The vertical singlet–triplet gap of 2-cyanothiophene, by partitioning

2-Cyanothiophene, C₅H₃NS, is the planar ring S–C(CN)–CH–CH–CH, numbered 1 to 5 in that order, with C6–N7 on C2. The ring atoms lie on a circle in the yz plane, with z pointing from its centre to S1 and numbers increasing from +z towards +y, and outside bonds are radial. It has S1–C2 = 1.73, C2–C3 = 1.40, C3–C4 = 1.41, C4–C5 = 1.39, C5–S1 = 1.71, C2–C6 = 1.41, C6–N7 = 1.16 and C–H = 1.09 Å. Ĥ is the Coulomb Hamiltonian of 8 π electrons (48 more are frozen) in 7 orbitals: π₁² π₂² π₃² π₄² of Hartree–Fock (RHF) in cc-pVDZ, and the 3 virtual π combinations closest to the STO-3G space. Its rounded integrals define a finite-basis problem, not the continuum one. Energies are in mEh, with totals counted from E(RHF) = −643.044 Eh. The Fock levels are π₁ −570 (25% on C2), π₂ −491 (36% on N7), π₃ −371 (52% on S1), π₄ −348 (33% on C2), π₅ 140 (26% on C5), π₆ 297 (40% on C4) and π₇ 403 (37% on C6). Percentages are uncertified weights of orbitals on atoms and, below, of vectors in excitations i → a of the RHF determinant (only the largest are listed). The active orbitals are then relaxed to minimize the mean energy of the two states below (CASSCF), and keep their names.

Bound G = E(triplet) − E(singlet) between the lowest states of each spin in these orbitals (labels in Cs), from growing sets of perturbatively selected configurations. Bounds are rounded outwards. Widths are taken from the printed bounds; other table entries, intermediate steps and diagnostics use unrounded values.

As an exception, the bounds on G come from the printed bounds on the two energies. The Ritz bound U is rounded up.

Each set starts from the heaviest configuration in its spin's lowest state, as found by an untimed diagonalization. The kept configurations give a Ritz bound U, with residual r. Replacing Ĥ's block among the others by anything smaller gives a lower bound, as a small Schur complement. Two choices are a flat floor q, and a scaled diagonal U + κ(D − U), with D each configuration's mean energy. The best q and κ are found from that whole block, and proved by Cholesky factorizations. For small r, the scaled bound is usually about U − e₂/κ, where e₂ = Σr²/(D − U) is the second-order correction.

The singlet (490 ¹A′ states) starts from RHF's occupations. Its largest second-order terms are 10.2 (π₄² → π₅²), 5.81 (π₃ π₄ → π₅ π₆) and 3.95 (π₃² → π₅²). With a residual norm of 241.92 and q = 133, the flat bound is 68.11 − √(64.89² + 241.92²) ≈ −182.4.
kept | ms | U | ‖r‖ | q | flat bound | e₂ | κ | scaled bound | state that limits κ
1 | 62 | 3.3 | 242 | 133 | −182.4 | 67.4 | 0.25 | −150.4 | 26% π₃ → π₅
5 | 55 | −15.5 | 224 | 162 | −169.6 | 48.6 | 0.33 | −127.3 | 23% π₃ → π₅
15 | 55 | −38.8 | 187 | 172 | −162.3 | 31.2 | 0.38 | −114.8 | 28% π₃ → π₅
44 | 54 | −63.6 | 115 | 186 | −124.5 | 9.96 | 0.46 | −87.3 | 37% π₃ → π₅
104 | 66 | −73.3 | 66.1 | 371 | −85.2 | 2.59 | 0.55 | −78.6 | 4.1% π₂ π₄² → π₅ π₆ π₇
220 | 120 | −75.5 | 38.3 | 530 | −78.4 | 0.790 | 0.65 | −76.9 | 9.2% π₂ π₃² → π₅² π₆
With 104 kept, the scaled bound is 2.2 under the uncertified −76.428, and the flat one 8.8. Plain U − e₂ is no bound: with 1 kept it gives −64.1, above that −76.428.

The triplet (588 ³A′ states) starts from π₄ → π₅. Left outside is a state that is 66% π₃ → π₅, too low for a useful κ. With a residual norm of 230.35 and q = 101, the flat bound is 120.89 − √(19.89² + 230.35²) ≈ −110.4.
kept | ms | U | ‖r‖ | q | flat bound | e₂ | κ | scaled bound | state that limits κ
1 | 50 | 140.8 | 230 | 101 | −110.4 | – | – | – | 66% π₃ → π₅
5 | 96 | 126.3 | 225 | 196 | −68.1 | 69.0 | 0.19 | −35.6 | 31% π₃ → π₆
16 | 84 | 102.6 | 208 | 286 | −36.1 | 45.5 | 0.37 | 4.7 | 11% π₃ π₄ → π₅ π₆
50 | 77 | 74.6 | 168 | 326 | −22.4 | 25.7 | 0.43 | 15.8 | 12% π₃ π₄ → π₅²
123 | 100 | 52.8 | 96.9 | 487 | 27.4 | 6.99 | 0.54 | 38.3 | 7.6% π₂ π₃ → π₆ π₇
267 | 160 | 46.7 | 59.1 | 562 | 38.6 | 2.14 | 0.66 | 43.0 | 5.6% π₂ π₃ π₄² → π₅² π₆ π₇
With 123 kept, the scaled bound is 5.8 under the uncertified 44.075, and the flat one 17. Plain U − e₂ is no bound: with 5 kept it gives 57.3, above that 44.075. Ignoring the signs outside the kept 123, as Gershgorin's discs do, would cut κ from 0.54 to −0.73.

Row by row, with the better lower bound, G lies in [−113.7, 291.2], [−20.1, 253.6], [43.5, 217.4], [79.4, 161.9], [111.6, 131.4] and [118.5, 123.6]. The last is [3.22, 3.37] eV, with a width of 4.2% of the uncertified |G| = 120.5 mEh. In this space the singlet is lower, as row 3 is the first to show.